One qubit and two modes with tilted and transverse coupling

With Pauli matrices X, Y, Z and untruncated oscillators a and b, in units of a's quantum,
H = 0.25Z + a†a + 0.5b†b + (0.4X + 0.2Z)(a + a†) + X(b + b†).
Bound the ground energy E from below, by sums of squares and by constraints on the ground state's moments.

Bounds are rounded outwards (lower ones down, upper ones up). Gaps and percentages come from the printed numbers, unless stated otherwise.

H is real. A Ritz state with up to 25 quanta gives E ≤ −2.18367728, which is S ≈ 1.93 below the uncoupled level at −0.250. Dropping the squares A†A with A = 0.4X + 0.2Z + a and 0.5A†A with A = 2X + b leaves −2.2 + 0.25Z, so E ≥ −2.4500, a gap of 0.14 S.

Any other squares A†A may be dropped too, if what remains acts on the qubit alone. Letting A combine a, a†, b, b† and qubit operators of the same symmetry gives −2.2618, closing 71% of that gap. Further terms in A, the best pair first, with the runners-up in brackets:
Zb and Zb†: −2.2231, 85% closed (in their place, the pair with iYa would reach about −2.2311 and that with iYb −2.2311).
iYb and iYb†: −2.1939, 96% closed (in their place, the pair with Xa would reach about −2.1962 and that with iYa −2.1966).

Pruned and rounded, such a certificate is H = R + Σ Qᵢⱼvᵢ†vⱼ, with Q positive semidefinite and given by its lower triangle:
v = (X, iY, Z, a, b, b†, Zb, Zb†),
Q = [1.167; −0.132, 1.012; 0.08, 0, 0.041; 0.4, 0, 0.2, 1; 0.483, −0.016, 0, 0, 0.242; 0.016, −0.016, 0, 0, 0, 0.007; −0.016, 0.485, 0, 0, 0.007, 0, 0.244; −0.016, 0.016, 0, 0, 0, −0.007, 0, 0.007].
Expanding reproduces H's terms with oscillators, here up to adjoints:
Xa: 0.4
Za: 0.2
Xb: 0.483 + 0.016 + 0.485 + 0.016 = 1
a†a: 1
b†b: 0.242 + 0.007 + 0.244 + 0.007 = 0.5
iYb: 0.016 − 0.016 + 0.016 − 0.016 = 0
Zb†b: 2·0.007 − 2·0.007 = 0
What remains is R = −2.234, so E ≥ −2.234. This short version closes 81% of the first gap.

Allowing every A that is linear in the oscillators is the same as minimizing ⟨H⟩ over moments of degree 2 with all ⟨A†A⟩ ≥ 0, and gives −2.1928. An eigenstate also has ⟨[H, O]⟩ = 0, which that optimum violates. Of the most violated cases, these four gain most, with shares from unrounded bounds:
[H, Xb] = −1 − 0.5Xb + 0.5iYb + 0.4i(Yab + Ya†b) has the mean 0.049. Imposed alone, it closes 36% of what is left.
[H, Xa] = −0.4 + 0.2iY − Xa + 0.5iYa + 0.4i(Ya² + Ya†a) has the mean 0.012. Imposed alone, it closes 1.2% of what is left.
[H, Zb] = −iY − 0.5Zb − 0.8i(Yab + Ya†b) − 2i(Yb² + Yb†b) has the mean 0.029. Imposed alone, it closes under 1% of what is left.
[H, iYb] = −Z + 0.5Xb − 0.5iYb + 0.4(Xab + Xa†b) − 0.8(Zab + Za†b) − 2(Zb² + Zb†b) has the mean 0.051. Imposed alone, it closes under 1% of what is left.
A ground state has ⟨O†[H, O]⟩ ≥ 0 as well, since O cannot lower its energy. The cases that limit the fourth moments are
O = a²: ⟨0.8Xa†²a + 0.4Za†²a + 2a†²a²⟩ ≤ 0.
O = ab: ⟨Xa†b†a + 0.4Xa†b†b + 0.2Za†b†b + 1.5a†b†ab⟩ ≤ 0.
O = b²: ⟨2Xb†²b + b†²b²⟩ ≤ 0.

In the table O runs over the products whose commutator fits the degree, and ⟨Oᵢ†[H, Oⱼ]⟩ is a positive matrix.
constraints | moments | lower bound | gap/S | time
degree 2: squares | 32 | −2.1928 | 0.0047 | 10 ms
and [H, O] | 32 | −2.18431 | 3.3e-4 | 20 ms
and O†[H, O] | 32 | −2.18428 | 3.1e-4 | 30 ms
degree 4: squares alone | 145 | −2.1928 | 0.0047 | 80 ms
and O†[H, O] for O = a², ab, b² | 145 | −2.18431 | 3.3e-4 | 60 ms
and [H, O] | 145 | −2.183698 | 1.1e-5 | 80 ms
and O†[H, O] | 145 | −2.18367769 | 2.1e-7 | 0.2 s
Squares of degree 4 alone gain nothing, as their quartic terms cannot cancel. The solver's residuals are bounded with the ground state's ‖aᵏψ‖ ≤ 0.6ᵏ and ‖bᵏψ‖ ≤ 2ᵏ, which follow from taking those powers for O. Maximizing ⟨H⟩ under the last row's constraints gives E ≤ −2.165 with no trial state.

With ⟨H⟩ held below the Ritz bound, the sixth row encloses these moments of the equal mixture of ground states:
moment | first row's optimum (uncertified) | proved
⟨Z⟩ | −0.128 | [−0.0985, −0.0981]
⟨Xa⟩ | −0.407 | [−0.4133, −0.4131]
⟨Za⟩ | −0.053 | [−0.0585, −0.0582]
⟨Xb⟩ | −1.970 | [−1.9785, −1.9778]
⟨a²⟩ | 0.173 | [0.1768, 0.1770]
⟨a†a⟩ | 0.170 | [0.1744, 0.1746]
⟨b†b⟩ | 3.914 | [3.951, 3.955]